Certified correlations of the spin-(½, 3/2) Heisenberg bond-alternating chain

Each cell n ∈ ℤ has spins aₙ and bₙ of lengths ½ and 3/2 (ħ = 1), and

H = Σₙ [aₙ·bₙ + 0.25 bₙ·aₙ₊₁].

Bound the mean of O = bₙ·bₙ₊₁, averaged over n, in every ground state, and then other correlations.

Bounds, including those on probabilities, are rounded outwards (lower ones down, upper ones up). Widths and probabilities come from the printed bounds.

The spectrum of O runs from −3.75 to 2.25. A matrix-product state of bond dimension χ = 16 has energy at most U = −1.360124 per cell. A ground state of H is a trial state for H + tΣₙO, so if that operator's energy is at least L(t), then t⟨O⟩ ≥ L(t) − U.

For t = 0.25, that operator is the sum of the translates of

K = a₂·b₂ + 0.25 b₁·a₂ + 0.25 b₁·b₂.

For total spin ½, with b₁ + a₂ of length 1 or 2, the matrix is [[−15/32, 3√15/32], [3√15/32, −57/32]]. The sectors of K begin at −1.875 for total spin ½, −1.5 for 3/2, −0.875 for 5/2 and 1.5 for 7/2. So ⟨O⟩ ≥ (−1.875 + 1.360124)/0.25 ≥ −2.060.

For t = −0.25, take

K = 0.9 a₂·b₂ + 0.1 a₃·b₃ + 0.36 b₁·a₂ − 0.11 b₂·a₃ + 0.08 b₁·b₂ − 0.33 b₂·b₃.

The lowest sectors of K begin at −1.858 for total spin 5/2, −1.857 for 7/2 and −1.841 for 9/2. So ⟨O⟩ ≤ (−1.858 + 1.360124)/(−0.25) ≤ 1.992.

Averaged over translations, any state's density matrix on the consecutive sites a₁, b₁, a₂, b₂, a₃, b₃, a₄, b₄ (written a₁…b₄) has equal marginals on its first and last six spins. Minimizing the energy over all such matrices, at round values of t picked with hindsight from the optimization below, gives:

t | L(t) | ⟨O⟩
−0.02 | −1.39743 | ≤ 1.866
−0.01 | −1.37874 | ≤ 1.862
−0.005 | −1.36944 | ≤ 1.864
0.005 | −1.35093 | ≥ 1.838
0.01 | −1.34172 | ≥ 1.840
0.02 | −1.32339 | ≥ 1.836

With t optimized for each side (in places only coarsely), and shown rounded, the interval closes as follows. Each row rests on separate certificates, which are not printed, or keeps a smaller cluster's bound where that is better. Widths are fractions of the operator's spectral range.

best cluster tried of each length, by L(0) | L(0) | best t found (lower, upper) | ⟨O⟩ | width | time
b₁a₂b₂ | −1.374 | 0.0506, −0.34 | 1.805 to 2.170 | 6.1% | 0.3 s
a₁…b₂ | −1.3667 | 0.0508, −0.13 | 1.806 to 2.089 | 4.7% | 0.07 s
b₁…b₃ | −1.36090 | 0.032, −0.0363 | 1.821 to 1.912 | 1.5% | 0.2 s
a₁…b₃ | −1.36058 | 0.025, −0.027 | 1.827 to 1.897 | 1.2% | 0.3 s
b₁…b₄ | −1.360165 | 0.0081, −0.0083 | 1.841 to 1.861 | 0.33% | 1 s
a₁…b₄ | −1.360165 | 0.0081, −0.0083 | 1.841 to 1.861 | 0.33% | 14 s

Without any U, a₁…b₄ allows −3.001 to 2.25; with U = −0.937 (χ = 1), −2.733 to 2.25; with U = −1.35924 (χ = 2), 1.802 to 1.897.

The same method bounds other means. The last two columns, from the density matrix that gives L(0) and from the trial state, are uncertified.

operator | spectral range | proved on a₁…b₄ | width | at L(0) | trial state
aₙ·bₙ | 2 | −1.2220 to −1.2176 | 0.22% | −1.2198 | −1.2199
bₙ·aₙ₊₁ | 2 | −0.571 to −0.552 | 0.95% | −0.561 | −0.561
aₙ·aₙ₊₁ | 1 | 0.1294 to 0.1349 | 0.55% | 0.1322 | 0.1318
bₙ·bₙ₊₁ | 6 | 1.841 to 1.861 | 0.33% | 1.851 | 1.850
aₙ·bₙ₊₁ | 2 | −0.462 to −0.444 | 0.90% | −0.453 | −0.452
bₙ·aₙ₊₂ | 2 | −0.430 to −0.410 | 1.0% | −0.420 | −0.415
aₙ·aₙ₊₂ | 1 | 0.0972 to 0.1059 | 0.87% | 0.1020 | 0.0983
bₙ·bₙ₊₂ | 6 | 1.721 to 1.754 | 0.55% | 1.739 | 1.725
aₙ·bₙ₊₂ | 2 | −0.430 to −0.404 | 1.3% | −0.420 | −0.407

These averages over n have consequences. The spins aₙ and bₙ are entangled for at least some n, as −1.2176 < −0.75, the limit for separable states. The spins bₙ and aₙ₊₁ add up to 1 with mean probability 65.1 to 66.1%.